TM gap above band 3 of a hexagonal photonic crystal of round holes, with plane group p31m

Light in the plane of an infinite crystal obeys −∇²E = (2πν)² εE, for the field perpendicular to the plane, where ν is 1 over the vacuum wavelength. The cell is spanned by two unit vectors 120° apart. With centres in fractional coordinates, ε = 1 in discs of radius 0.19 centred at (1/3, 2/3) and (2/3, 1/3); ε = 1 in discs of radius 0.15 centred at (0, 1/4), (1/4, 0) and (3/4, 3/4); and ε = 9 elsewhere. Bound max ν₃(k) and min ν₄(k) over the Brillouin zone.

Bounds, including that on |k|, are rounded outwards (lower ones down, upper ones up). So are the percentages that bound gap/midgap, which come from the printed bounds on ν.

Wave vectors are listed in the reciprocal basis, so exp(2πi G·r) is periodic for integers G = (h, j), and |G|² = (4/3)[h² + hj + j²]. The discs fill f = 2×π×0.19²/(√3/2) ≈ 0.2619 and 3×π×0.15²/(√3/2) ≈ 0.2449 of the cell. So ε has mean 4.946 and Fourier coefficients (−8) × Σ f F S, where F = 2J₁(x)/x at x = 2π|G| × radius, and S is the mean of exp(−2πi G·r) over the centres. These are the first few, with each entry calculated from unrounded values:

G | G² | x | F | S | coefficient
(1, 0) | 4/3 | 1.38, 1.09 | 0.781, 0.859 | −0.5, 0.333 | 0.257
(1, 1) | 4 | 2.39, 1.88 | 0.438, 0.617 | 1, −0.333 − 0.667i | −0.515 + 0.806i
(2, 0) | 16/3 | 2.76, 2.18 | 0.307, 0.514 | −0.5, −0.333 | 0.658
(2, 1) | 28/3 | 3.65, 2.88 | 0.042, 0.266 | −0.5, −0.333 − 0.667i | 0.217 + 0.347i
(3, 0) | 12 | 4.14, 3.26 | −0.056, 0.144 | 1, 0.333 | 0.024
(2, 2) | 16 | 4.78, 3.77 | −0.123, 0.013 | 1, −0.333 | 0.267
(3, 1) | 52/3 | 4.97, 3.92 | −0.130, −0.019 | −0.5, 0.333 | −0.124

Write [g] for a function's matrix in the kept plane waves. Ritz's method, with [ε], gives upper bounds. By Cauchy–Schwarz, multiplication by a positive g is at least the operator that is [1/g]⁻¹ on those waves and 0 on the rest. Apply that to g = c − ε, with a constant c > 9. The omitted waves then decouple and see ε = c. So replacing [ε] by c − [1/g]⁻¹ gives lower bounds, so long as each omitted wave has |k + G|² ≥ cν².

Symmetry and time reversal leave 1/12 of the zone, a triangle with corners Γ = (0, 0), M = (1/2, 0) and K = (1/3, 1/3). There |k| ≤ 0.667, so c = (least omitted |G| − 0.667)²/0.56², rounded down, serves up to ν = 0.56. Where a coarse search puts the edges:

waves | next G² | c | ν₃ at Γ | ν₄ at M | time
13 | 16/3 | 8.6 | ≤ 0.439, no lower bound | ≤ 0.480, no lower bound | 5 ms
43 | 52/3 | 38.9 | [0.4283, 0.4320] | [0.4622, 0.4704] | 14 ms
121 | 48 | 125 | [0.43093, 0.43152] | [0.4678, 0.4692] | 64 ms
349 | 388/3 | 365 | [0.43132, 0.43144] | [0.46869, 0.46895] | 0.95 s

With 349 waves, the symmetry points and corners have:

k | vacuum ν² | ν₃ | ν₄
Γ | 0, 4/3 (×6) | [0.431, 0.432] | [0.486, 0.487]
M | 1/3 (×2), 1 (×2) | [0.396, 0.397] | [0.468, 0.469]
K | 4/9 (×3), 16/9 (×3) | [0.298, 0.299] | [0.520, 0.522]

The quadratic form is convex in k. So on a triangle, the top Ritz value in the centre's three lowest states is greatest at a corner, and bounds ν₃ from above. Five triangles give ν₃ ≤ 0.4409:

corners | its ν there
Γ, (1/8, 0), (1/12, 1/12) | 0.4409, 0.4246, 0.4204
(1/12, 1/12), (1/4, 0), (1/6, 1/6) | 0.4205, 0.4186, 0.3849
(1/8, 0), (1/4, 0), (1/12, 1/12) | 0.4248, 0.4122, 0.4201
(1/6, 1/6), M, K | 0.3847, 0.4186, 0.3052
(1/4, 0), M, (1/6, 1/6) | 0.4160, 0.4031, 0.3890

For ν₄, take the lower-bound form, replace it by its tangent in k at the centre, and add a large penalty, of rank three, on its own three lowest states there. The least eigenvalue is then at most ν₄², and concave in k, so it's least at a corner. Five triangles give ν₄ ≥ 0.4563:

corners | its ν there
Γ, (1/4, 0), (1/6, 1/6) | 0.4684, 0.4721, 0.4829
(1/6, 1/6), (1/3, 1/12), K | 0.4883, 0.4758, 0.5145
(1/4, 0), M, (1/6, 1/6) | 0.4720, 0.4563, 0.4838
(1/3, 1/12), (5/12, 1/6), K | 0.4741, 0.4980, 0.5172
(1/3, 1/12), M, (5/12, 1/6) | 0.4793, 0.4590, 0.4941

Now bisect the worst cell repeatedly, each half keeping its parent's bound if that is better.

triangles | max ν₃ ≤ | min ν₄ ≥ | gap/midgap ≥ | time
1 + 1 | 0.4874 | 0.4393 | not proved | 0.4 s
5 + 5 | 0.4409 | 0.4563 | 3.4% | 2.4 s
20 + 20 | 0.4315 | 0.4684 | 8.2% | 10 s
20 + 80 | 0.4315 | 0.4686 | 8.2% | 29 s

So 0.4315 < ν < 0.4686 has no TM mode. Conversely ν₃ ≥ 0.43132 at Γ and ν₄ ≤ 0.46895 at M, which encloses both edges and limits the ratio to 8.4%. Before rounding, the cutoff's uncertainty in those two levels makes up nearly all of the enclosures' combined width. Those two Ritz states hold 97% and 91% of their electric energy where ε = 9.

TE modes fill this gap: band 3 runs from below 0.414 at K to above 0.539 at Γ.

With 151 waves and other sizes:

radius | max ν₃ | min ν₄
0.16, 0.12 | [0.406, 0.408] | [0.412, 0.414]
0.18, 0.14 | [0.421, 0.422] | [0.445, 0.448]
0.2, 0.16 | [0.442, 0.444] | [0.493, 0.496]

Raising ε anywhere lowers every frequency, so 0.444 < ν < 0.445 stays free of TM modes even if each radius errs independently by up to 0.01.